Squares of spin sums for a Heisenberg magnet on a graph of six sites and eight bonds

Site i has spin sᵢ and spin vector Sᵢ (ħ = 1). Enclose the lowest eigenvalue E₀ of
  (a) H = 2S₁·S₂ + 2S₁·S₃ + 2S₂·S₃ + 3S₂·S₄ + 3S₃·S₅ + 3S₄·S₅ + S₄·S₆ + S₅·S₆, with all spins 5/2
  (b) H = S₁·S₂ + S₁·S₃ + S₂·S₃ + S₂·S₄ + S₃·S₅ + S₄·S₅ + S₄·S₆ + S₅·S₆, with all spins 2
  (c) H = 2S₁·S₂ + 2S₁·S₃ + 2S₂·S₃ + S₂·S₄ + S₃·S₅ + S₄·S₅ + 2S₄·S₆ + 2S₅·S₆, with all spins 1

Bounds are rounded outwards (lower ones down, upper ones up). Percentages come from the rounded numbers as printed, and those for product states are rounded up.

(a) Each Sᵢ² is a number, so any diagonal may be added to the matrix of couplings. The diagonal (3/2, 11/2, 11/2, 11/2, 6, 1/2) makes it positive semidefinite:
  2H + (3/2)S₁² + (11/2)S₂² + (11/2)S₃² + (11/2)S₄² + 6S₅² + (1/2)S₆² = (1/2)(2S₄ + 2S₅ + S₆)² + (1/6)(3S₁ + 4S₂ + 4S₃)² + (1/4)(3S₃ + S₄ + 4S₅)² + (1/84)(−8S₂ + 7S₃ − 9S₄)² + (1/112)(15S₂ + 16S₄)² + (1/16)S₂².
So E₀ ≥ −[(3/2)·(35/4) + (11/2)·(35/4) + (11/2)·(35/4) + (11/2)·(35/4) + 6·(35/4) + (1/2)·(35/4)]/2 = −1715/16 = −107.1875. Not every square can vanish:
  (2S₄ + 2S₅ + S₆)² ≥ 11/4. With A = S₄ + S₅ and B = S₆ it equals 2(A + B)² + 2A² − B², which is least when A + B, A and B have the spins 3/2, 1 and 5/2.
  (3S₁ + 4S₂ + 4S₃)² ≥ 27/4. With A = S₁ and B = S₂ + S₃ it equals 12(A + B)² − 3A² + 4B², which is least when the spins are 1/2, 5/2 and 2.
  (15S₂ + 16S₄)² ≥ 35/4. With A = S₂ and B = S₄ it equals 240(A + B)² − 15A² + 16B², which is least when the spins are 0, 5/2 and 5/2.
  S₂² ≥ 35/4, as its spin is at least 5/2.
This adds [(1/2)·(11/4) + (1/6)·(27/4) + (1/112)·(35/4) + (1/16)·(35/4)]/2, and E₀ ≥ −845/8 = −105.625.

For an upper bound, take coherent spins in a plane, with sites 1 to 6 at 0°, 270°, 120°, 90°, 300°, 180°. Each bond gives its coupling times sᵢsⱼ times a cosine. Leaving out any zeros, ⟨H⟩ = (25/2)·(−1/2) + (25/2)·(−√3/2) + (75/4)·(−1) + (75/4)·(−1) + (75/4)·(−√3/2) + (25/4)·(−1/2) = −375/8 − 125√3/8 ≤ −73.9382. For classical vectors of lengths sᵢ the same identity gives H ≥ −1225/16, so no product state is more than 3.6% deeper.

To do better, take the state with
  S₃ + S₄ (spin 5) and S₂ + S₅ (spin 5) coupled to spin 0, with scalar product −30
  S₁ᶻ = S₆ᶻ = 5/2
In a group of sites at its largest spin p, Sᵢ acts as sᵢ/p times the group's spin, and an inner bond gives sᵢsⱼ. A bond between separate factors of the state gives ⟨Sᵢᶻ⟩⟨Sⱼᶻ⟩. This gives ⟨H⟩ = 2·(−15/2) + 3·(−15/2) + 3·(−15/2) + 3·(−15/2) = −165/2 = −82.5.

Hence −105.625 ≤ E₀ ≤ −82.5, a gap of 28% of the trial energy's depth below the spectrum's mean (at 0).

(b) The diagonal (1, 2, 2, 2, 2, 1) makes the couplings positive semidefinite:
  2H + S₁² + 2S₂² + 2S₃² + 2S₄² + 2S₅² + S₆² = (S₁ + S₂ + S₃)² + (S₂ + S₄)² + (S₃ + S₅)² + (S₄ + S₅ + S₆)².
So E₀ ≥ −[6 + 2·6 + 2·6 + 2·6 + 2·6 + 6]/2 = −30.

For an upper bound, take coherent spins in a plane, with sites 1 to 6 at 0°, 240°, 120°, 60°, 300°, 180°. Then ⟨H⟩ = 4·(−1/2) + 4·(−1/2) + 4·(−1/2) + 4·(−1) + 4·(−1) + 4·(−1/2) + 4·(−1/2) + 4·(−1/2) = −20. For classical vectors the same identity gives H ≥ −20, so this is a classical ground state.

To do better, take the state with
  S₂ and S₁ + S₄ (spin 4) coupled to spin 2 down, with scalar product −10 and ⟨S₁ᶻ⟩ = ⟨S₄ᶻ⟩ = −5/3, ⟨S₂ᶻ⟩ = 4/3
  S₅ and S₃ + S₆ (spin 4) coupled to spin 2 up, with scalar product −10 and ⟨S₃ᶻ⟩ = ⟨S₆ᶻ⟩ = 5/3, ⟨S₅ᶻ⟩ = −4/3
The moments follow from a rule: if spins p and q are coupled to total spin S with Sᶻ = S, the first has the mean z component [S(S+1) + p(p+1) − q(q+1)]/(2S + 2). This gives ⟨H⟩ = −5 + (−5/3)·(5/3) + (4/3)·(5/3) − 5 − 5 + (−5/3)·(−4/3) + (−5/3)·(5/3) − 5 = −190/9 ≤ −21.1111.

Hence −30 ≤ E₀ ≤ −21.1111, a gap of 42% of the trial energy's depth below the spectrum's mean (at 0). Numerically (uncertified) E₀ ≈ −25.3134, so the lower bound has 53% of the slack.

(c) The diagonal (2, 3, 3, 2, 2, 4) makes the couplings positive semidefinite:
  2H + 2S₁² + 3S₂² + 3S₃² + 2S₄² + 2S₅² + 4S₆² = 2(S₁ + S₂ + S₃)² + (S₂ + S₄)² + (S₃ + S₅)² + (S₄ + S₅ + 2S₆)².
So E₀ ≥ −[2·2 + 3·2 + 3·2 + 2·2 + 2·2 + 4·2]/2 = −16. Also
  (S₄ + S₅ + 2S₆)² ≥ 2. With A = S₄ + S₅ and B = S₆ it equals 2(A + B)² − A² + 2B², which is least when the spins are 0, 1 and 1.
This adds [2]/2, and E₀ ≥ −15.

For an upper bound, take coherent spins in a plane, with sites 1 to 6 at 0°, 120°, 240°, 330°, 30°, 180°. Then ⟨H⟩ = 2·(−1/2) + 2·(−1/2) + 2·(−1/2) − √3/2 − √3/2 + 1/2 + 2·(−√3/2) + 2·(−√3/2) = −5/2 − 3√3 ≤ −7.6961. For classical vectors the same identity gives H ≥ −8, so no product state is more than 4.0% deeper.

To do better, take the state with
  S₄ + S₅ (spin 2) and S₃ + S₆ (spin 2) coupled to spin 0, with scalar product −6
  the singlet S₁·S₂ = −2
This gives ⟨H⟩ = 2·(−2) − 3/2 + 1 + 2·(−3/2) + 2·(−3/2) = −21/2 = −10.5.

Hence −15 ≤ E₀ ≤ −10.5, a gap of 43% of the trial energy's depth below the spectrum's mean (at 0). Numerically E₀ ≈ −12.4227, so the lower bound has 57% of the slack.